Which of these steps are valid? Checking proposed lower bounds for the ⁴P° energy of Cl¹⁴⁺

In Cl¹⁴⁺, N = 3 electrons move around a fixed nucleus of charge Z = 17. In atomic units their nonrelativistic Hamiltonian is H = Σ h_i + Σ 1/r_ij, with h = −½∇² − Z/r and the second sum over the 3 pairs. We bound E, the lowest energy with total spin S = 3/2, orbital angular momentum L = 1 and odd parity, in the continuum and not just in a basis set. H conserves those and the z components of S and L, so we fix them all. States and levels of H always mean those of this sector. Working is shown rounded, but the final bounds have been verified in interval arithmetic from the exact integrals. Bounds on E are rounded outwards, and other bounds may be too. Some working uses unrounded values, so its last digits may not match, and a number printed as zero may only be small.

Shells and pairs
The levels of h are −Z²/2n², which is −144.5 for the K shell (1s) and −36.125 for the L shell (2s and 2p). Call everything orthogonal to them external, or X. There h ≥ −Z²/18 = −16.06. All the spins are parallel, so the K shell holds at most one electron. The lowest occupation of the shells is KL², with a one-electron energy of −(3/4)Z² = −216.75. Its only ⁴P° term comes from the configuration 1s 2s 2p. Call it Φ. Here are the hydrogenic pair states, with the mean number of pairs that Φ has in each.
pair | number | ⟨r₁₂⟩ | ⟨1/r₁₂⟩
1s2s ³S | 1 | 0.3683 | 3.195
1s2p ³P° | 1 | 0.3166 | 3.837
2s2p ³P° | 1 | 0.5239 | 2.258

The upper bound
Summed over the pairs, the repulsion is 3.195 + 3.837 + 2.258 = 9.29, so the hydrogenic state has the energy −207.46. With Z − q in place of Z in its orbitals, it has −(3/4)(Z² − q²) + 0.5465(Z − q). That is least at q = 0.364, and gives E ≤ −207.55. Hydrogenic orbitals with the separate charges 17 for 1s, 16.4 for 2s and 16 for 2p, made orthogonal in order of n, give E ≤ −207.67.

A valid lower bound to start from
Bazley's inequality says that 1/r₁₂ ≥ Π(Π r₁₂ Π)⁻¹Π for any projector Π on pair states. For each pair we may choose Π according to where the other electrons are, since that commutes with everything that acts on the pair. Take Π to project on the KL or LL pair states, whichever makes the number of K electrons 1, and Π = 0 if neither does. The resulting Hamiltonian conserves the occupation of the shells. With one K electron, each pair within the K and L shells keeps a repulsion of 1/⟨r₁₂⟩. All other pairs keep nothing.

Φ keeps a repulsion of 2.715 + 3.159 + 1.909 = 7.78, which gives an energy of −208.97. Each other occupation that occurs in the sector has a floor under its energy.
occupation | one-electron energy ≥ | lowest term | repulsion kept | floor
KLX | −196.68 | 1s 2s ³S | 2.71 | −193.97
KX² | −176.61 | – | 0 | −176.61
Of the remaining occupations that symmetry doesn't rule out, L²X has the lowest floor, −88.31.
So −208.97 ≤ E ≤ −207.67. Here, as exercises, are some proposals for other steps that a proof might take. We set them knowing the answers, and any of them may be wrong on purpose. An operator inequality has to hold in every state, so one test function can refute it, but only an argument can confirm it.

Proposal 1
Replace the repulsion by a simpler function, with 1/r₁₂ ≥ 8.5 exp(−3r₁₂).
Check: The function exp(3r)/r is least at r = 1/3, where it is 3e = 8.15. That has to be at least 8.5, so the step is false. Summed over the pairs of Φ, the right side has the mean 8.5·1.02 = 8.64, against the 7.78 that Bazley's inequality keeps.

Proposal 2
Let the pair state ψ = 1s2p ³P° keep more, at the price of an attraction in every other pair state: 1/r₁₂ ≥ 3.76|ψ⟩⟨ψ| − κ(1 − |ψ⟩⟨ψ|), with κ = 20.
Check: This gives up 3.837 − 3.76 = 0.0774 in ψ. Test it on f = [1 + c(r₁₂ − ⟨r₁₂⟩)]ψ, which keeps the electrons further apart and has ⟨ψ|f⟩ = 1. With u = ⟨r₁₂⟩⟨1/r₁₂⟩ − 1 = 0.215, its repulsion is ⟨1/r₁₂⟩ − 2cu + c²u⟨r₁₂⟩, and its weight outside ψ is c² times the variance of r₁₂, which is 0.0178. At the worst c, 0.506, we find that ψ must give up at least 0.215²/(0.215·0.317 + 20·0.0178) = 0.109. So the step is false. For a sufficient condition, the Schur complement shows that it is enough to give up 1/(1/Δ + κ/σ²), where Δ = ⟨1/r₁₂⟩ − 1/⟨r₁₂⟩ = 0.678 and σ² = 4.04 is the variance of 1/r₁₂. That comes to 0.156, so the step becomes valid with 3.68 in place of 3.76.

Proposal 3
Give both ψ = 1s2s ³S and the excited pair ψ′ = 1s3s ³S some repulsion, with 1/r₁₂ ≥ 2.44|ψ⟩⟨ψ| + 0.88|ψ′⟩⟨ψ′|.
Check: The mean distances are 0.3683 and 0.8007, whose inverses are 2.71 and 1.25, so each term would be valid alone. But the two states have the same symmetry, and r₁₂ has an element of size 0.104 between them. The sum is valid exactly if the 2 × 2 matrix of r₁₂ is at most diag(1/2.44, 1/0.88). The diagonal margins are 0.0415 and 0.336, and their geometric mean, 0.118, has to be at least that element. So the step is valid. The second coefficient could go up to 0.940.

Proposal 4
Let μ and σ² be the mean and variance of H in Φ. Some level lies within σ of μ, so E ≥ μ − σ.
Check: Here μ = −207.46 and σ² = 10.1. The claim is E ≥ −210.64. But the level within σ of μ needn't be the lowest, unless the second level is above μ + σ = −204.28. What we have proved is that H is at least −193.97 on the sector's states orthogonal to Φ, so by the min-max principle its second level is at least that. So the step is valid here. With that floor as β, Temple's inequality E ≥ μ − σ²/(β − μ) gives E ≥ −208.21.

Proposal 5
For the pair state ψ = 2s2p ³P°, use 1/r₁₂ ≥ w|ψ⟩⟨ψ| with w = (4/5)⟨1/r₁₂⟩.
Check: Here w = (4/5)·2.258 = 1.81. The sharpest test is the function f = r₁₂ψ, for which the left side is ⟨f|1/r₁₂|f⟩ = ⟨r₁₂⟩ = 0.524 and the right side is w⟨r₁₂⟩² = 0.496. So the step is valid, and follows from Bazley's inequality, which keeps 1/0.5239 = 1.91.

Proposal 6
Sharpen Bazley's inequality for the KL and LL pairs of Φ, by letting a pair that leaves its shells attract with strength κ = 7.5. Those pairs now lose Δ = 1.51 of their repulsion, and the parts of ψ/r₁₂ that leave their shells have a total squared norm of σ² = 7.77. The Schur complement cuts the loss to 1/(1/Δ + κ/σ²) = 0.614. Since −193.97 − κ is still high enough, E ≥ −208.08.
Check: The inequality for each pair is right. But a state pays κ once for every pair whose removal leaves the same shells as removing one of those pairs from KL². The lowest floor after paying is that of KLX, which has two such pairs, and falls to −193.97 − 2·7.5 = −208.97. So the step is unproved, and that floor is all that it gives.

Proposal 7
Carry our bound over to the same term of S¹³⁺ by scaling, which gives −208.97·(16/17)² = −185.11.
Check: With lengths in units of 1/Z, H/Z² is a fixed one-electron operator plus 1/Z times the repulsion. So E/Z² can only fall as Z rises, and a lower bound on it carries over to smaller charges only. A trial state for S¹³⁺, with the charges 16 for 1s, 15.4 for 2s and 15 for 2p, made orthogonal in order of n, has the energy −183.47. So the step is valid, and leaves a window of 1.64.

Proposal 8
Bound the repulsion from above by the kinetic energy, so as to control a term of the wrong sign. For triplet pairs such as 1s2p ³P°, use 1/r₁₂ ≤ 0.03(−½∇₁² − ½∇₂²) + 1.
Check: In that state the two sides are 3.84 and 6.42. The pair's kinetic energy is that of its centre of mass, which can be as small as we like, plus −∇² in the relative position. A triplet's relative motion has odd angular momentum, at least l = 1. So we need the lowest such level of the hydrogenic operator −0.03∇² − 1/r, which is −1/(16·0.03) = −2.08, to be at least −1. The step is false.